Is there a gap in a qutrit chain with the moves 012 ↔ 022 and 122 ↔ 211?

Each site of an infinite chain has the states |0⟩, |1⟩, |2⟩, and H = Σhᵢ, where hᵢ acts on 3 consecutive sites as P₁ + P₂, with orthogonal projectors on
P₁: |012⟩ − 2|022⟩
P₂: 3|122⟩ − 2|211⟩
Bound Δ, the infimum of the positive spectrum over all finite defects and domain walls between zero-energy states.

All bounds are rounded outwards (lower ones down, upper ones up). The percentage width comes from the printed bounds, as does the factor after “at least”, which is rounded down.

The moves conserve the count N(1) + N(2). Up to period 3, the repeating patterns on which no term acts are 0, 1, 2, 01, 02, 12, 001, 002, 011 and 021.

Upper bounds. H maps a finite defect in such patterns only to other shapes and positions of it, and any positive level among these is at least Δ (z is the Bloch phase per step, tried at ±1). A search of hundreds of defects for low levels gave these examples:
- …000 12 000… and …000 22 000… form a closed class, which stays in place. On it 5H = [[1,−2], [−2,4]]. Here there is 1 zero mode, and the next level is 1.
- …000 122 000…, …000 222 000… and …000 211 000… form a closed class, which stays in place. On it 65H = [[58,−26,−30], [−26,52,0], [−30,0,20]]. Here there is 1 zero mode, and the next level is (65 − 3√65)/65 ≤ 0.6279.
- …1212 2 111… only hops, in steps of 2. On it 13H = 13 − 6z − 6z⁻¹. At z = 1 this is 1/13.

On 4 sites, h₁+h₂ splits the strings on which it acts into connected classes:
0012 0022 (and 9 more with this spectrum): [[1,−2], [−2,4]]/5, eigenvalues 0, 1
0122 0211 0222: [[58,−30,−26], [−30,20,0], [−26,0,52]]/65, characteristic polynomial x(65x² − 130x + 56), eigenvalues 0, (65 − 3√65)/65, (65 + 3√65)/65

On 5 sites, h₁+h₂+h₃ has these classes:
00012 00022 (and 34 more with this spectrum): [[1,−2], [−2,4]]/5, eigenvalues 0, 1
00122 00211 00222 (and 5 more with this spectrum): [[58,−30,−26], [−30,20,0], [−26,0,52]]/65, characteristic polynomial x(65x² − 130x + 56), eigenvalues 0, (65 − 3√65)/65, (65 + 3√65)/65
01122 01211 02122 02211: [[45,−30,0,0], [−30,33,0,−26], [0,0,45,−30], [0,−26,−30,72]]/65, characteristic polynomial x(x − 1)(13x² − 26x + 9), eigenvalues 0, (13 − 2√13)/13, 1, (13 + 2√13)/13
12122 12211 21111 (and 1 more with this spectrum): [[9,−6,0], [−6,13,−6], [0,−6,4]]/13, eigenvalues 0, 7/13, 19/13

A short certificate, checked exactly, is M = 0.05{h₁,h₂} + 0.95{h₂,h₃} + {h₁,h₃} + ΣᵢΣ_P aᵢ(P) Pᵢ ≥ 0, where h = ΣP:
projector | a₁, a₂, a₃ | 1 − Σa
P₁ | 0.65, 0.274, 0.002 | 0.074
P₂ | 0.45, 0.001, 0.475 | 0.074
The anticommutators have total weight 1 at each distance up to 2, as in H², and farther terms commute and have products ≥ 0. So the translates of M add up to at most H² − 0.074H, and Δ ≥ 0.074. On each class of connected states on which a term acts, M is
00012 00022 (and 8 more with this spectrum): [[1,−2], [−2,4]]/2500, eigenvalues 0, 1/500
00120 00220 (and 5 more with this spectrum): [[137,−274], [−274,548]]/2500, eigenvalues 0, 137/500
00122 00211 00222 (and 2 more with this spectrum): eigenvalues 0, 0.00444, 1.01
01122 01211 02122 02211: [[855,−810,0,480], [−810,1038,480,−1316], [0,480,855,−1530], [480,−1316,−1530,3012]]/2600, eigenvalues 0, 0.000421, 19/40, 1.74
01200 02200 (and 4 more with this spectrum): [[13,−26], [−26,52]]/100, eigenvalues 0, 13/20
01220 02110 02220 (and 2 more with this spectrum): [[1879,−66,−3560], [−66,4,120], [−3560,120,6760]]/13000, eigenvalues 0, 0.000394, 0.664
11122 11211 (and 1 more with this spectrum): [[171,−114], [−114,76]]/520, eigenvalues 0, 19/40
11220 12110 (and 5 more with this spectrum): [[9,−6], [−6,4]]/13000, eigenvalues 0, 1/1000
12122 12211 21111 (and 1 more with this spectrum): [[2223,−3642,1440], [−3642,5974,−2364], [1440,−2364,936]]/6760, eigenvalues 0, 0.000427, 1.35
12200 21100 (and 6 more with this spectrum): [[81,−54], [−54,36]]/260, eigenvalues 0, 9/20

Lower bounds. Let εₘ be the least nonzero level of m consecutive terms with open ends. Terms more than 2 apart commute, so their products are ≥ 0, and ‖h‖ ≤ 1. Squaring the block and adding its translates, as Knabe did, then gives Δ ≥ (mεₘ − 2²)/(m − 2), which no length below makes positive. More flexibly, a semidefinite program makes Σᵢⱼhᵢhⱼ/(m − |i − j|) − γΣhᵢ/m + Y⊗1 − 1⊗Y ≥ 0 on the block, where Y acts on the excited states of m − 1 terms, within each class of strings that they connect. Over all translates Y cancels and only distant products are missing, so H² ≥ γH and Δ ≥ γ.
m | largest matrix | εₘ ≥ | in the class of | unknowns in Y | γ | seconds
3 | 4 | 0.4452 | 01122 | 13 | 0.0769230 | 0.1
4 | 5 | 0.4071 | 012222 | – | not run | 0.03
5 | 6 | 0.2783 | 0112122 | – | not run | 0.09
6 | 9 | 0.2783 | 00112122 | – | not run | 0.2

What mattered at m = 3. Each version of that inequality is limited by a worst block state (uncertified), whose products at distance 0, 1, … add up to about the best γ, in units of its energy. With Y = 0 it has 50, ≈0, 50% of its energy on successive terms, whereas Y forces equal shares.
version | % of its energy in the leading parts of h | products by distance | γ
Y = 0 | P₁: 50, P₂: 50 | 1.000, ≈0, −1.664 | none
full | P₂: 100 | 1.0000, ≈0, −0.9231 | 0.0769230

So 0.0769230 ≤ Δ ≤ 1/13, a width of under 0.001% of the upper bound. The level ε₆ exceeds Δ by a factor of at least 3.6.